Certified correlations of the spin-½ XXZ chain with a field along z

Each site n ∈ ℤ has a spin Sₙ of length ½ (ħ = 1), and

H = Σₙ [SˣₙSˣₙ₊₁ + SʸₙSʸₙ₊₁ + 0.25 SᶻₙSᶻₙ₊₁ − Sᶻₙ].

Bound the mean of O = Sᶻₙ, averaged over n, in every ground state, and then other correlations.

Bounds are rounded outwards (lower ones down, upper ones up). Widths come from the printed bounds.

The spectrum of O runs from −0.5 to 0.5. A matrix-product state of bond dimension χ = 48 has energy at most U = −0.4738 per site. A ground state of H is a trial state for H + tΣₙO, so if that operator's energy is at least L(t), then t⟨O⟩ ≥ L(t) − U.

For t = 0.5, that operator is the sum of the translates of

K = 0.26 (Sˣ₁Sˣ₂ + Sʸ₁Sʸ₂) + 0.48 (Sˣ₂Sˣ₃ + Sʸ₂Sʸ₃) + 0.26 (Sˣ₃Sˣ₄ + Sʸ₃Sʸ₄) + 0.09 Sᶻ₁Sᶻ₂ + 0.07 Sᶻ₂Sᶻ₃ + 0.09 Sᶻ₃Sᶻ₄ − 0.07 Sᶻ₁ − 0.18 Sᶻ₂ − 0.18 Sᶻ₃ − 0.07 Sᶻ₄.

The lowest sectors of K begin at −0.227 for total Sᶻ = −1, −0.398 for 0 and −0.399 for 1. So ⟨O⟩ ≥ (−0.399 + 0.4738)/0.5 ≥ 0.149.

For t = −0.25, take

K = Sˣ₁Sˣ₂ + Sʸ₁Sʸ₂ + 0.25 Sᶻ₁Sᶻ₂ − 0.625 Sᶻ₁ − 0.625 Sᶻ₂.

The sectors of K begin at 0.6875 for total Sᶻ = −1, −0.5625 for 0 and −0.5625 for 1. So ⟨O⟩ ≤ (−0.5625 + 0.4738)/(−0.25) ≤ 0.355.

Averaged over translations, any state's density matrix on S₁…S₇ has equal marginals on its first and last six spins. Minimizing the energy over all such matrices, at round values of t picked with hindsight from the optimization below, gives:

t | L(t) | ⟨O⟩
−0.2 | −0.5447 | ≤ 0.355
−0.1 | −0.5091 | ≤ 0.353
−0.05 | −0.4931 | ≤ 0.386
0.1 | −0.4559 | ≥ 0.179
0.2 | −0.4344 | ≥ 0.197
0.5 | −0.385 | ≥ 0.177

With t optimized for each side, and shown rounded, the interval closes as follows. Each row rests on separate certificates, which are not printed. Widths are fractions of the operator's spectral range.

cluster | L(0) | best t (lower, upper) | ⟨O⟩ | width | time
S₁S₂ | −0.563 | 2.25, −0.25 | −0.040 to 0.355 | 40% | 0.04 s
S₁S₂S₃ | −0.521 | 0.77, −0.25 | 0.098 to 0.355 | 26% | 0.06 s
S₁…S₄ | −0.50001 | 0.3773, −0.25 | 0.158 to 0.355 | 20% | 0.08 s
S₁…S₅ | −0.488 | 0.218, −0.25 | 0.183 to 0.355 | 17% | 0.1 s
S₁…S₆ | −0.4809 | 0.157, −0.25 | 0.188 to 0.355 | 17% | 0.1 s
S₁…S₇ | −0.4791 | 0.269, −0.11 | 0.200 to 0.353 | 15% | 0.4 s

Without any U, S₁…S₇ allows −0.5 to 0.5; with U = −0.44999 (χ = 1), 0.132 to 0.451; with U = −0.4718 (χ = 2), 0.193 to 0.363.

The same method bounds other means. The last two columns, from the density matrix that gives L(0) and from the trial state, are uncertified.

operator | spectral range | proved on S₁…S₇ | width | at L(0) | trial state
SˣₙSˣₙ₊₁ + SʸₙSʸₙ₊₁ | 1 | −0.265 to −0.147 | 12% | −0.222 | −0.200
SᶻₙSᶻₙ₊₁ | 0.5 | −0.036 to 0.103 | 28% | 0.017 | 0.038
Sᶻₙ | 1 | 0.200 to 0.353 | 15% | 0.262 | 0.283
SᶻₙSᶻₙ₊₂ | 0.5 | 0.0005 to 0.103 | 21% | 0.037 | 0.055
SˣₙSˣₙ₊₂ + SʸₙSʸₙ₊₂ | 1 | 0.145 to 0.221 | 7.6% | 0.186 | 0.165
SᶻₙSᶻₙ₊₃ | 0.5 | 0.028 to 0.104 | 15% | 0.059 | 0.072
SˣₙSˣₙ₊₃ + SʸₙSʸₙ₊₃ | 1 | −0.200 to −0.098 | 10% | −0.151 | −0.130
SᶻₙSᶻₙ₊₄ | 0.5 | 0.027 to 0.109 | 16% | 0.071 | 0.081
SˣₙSˣₙ₊₄ + SʸₙSʸₙ₊₄ | 1 | 0.064 to 0.200 | 14% | 0.134 | 0.106

The sign of ⟨SᶻₙSᶻₙ₊₁⟩ stays open.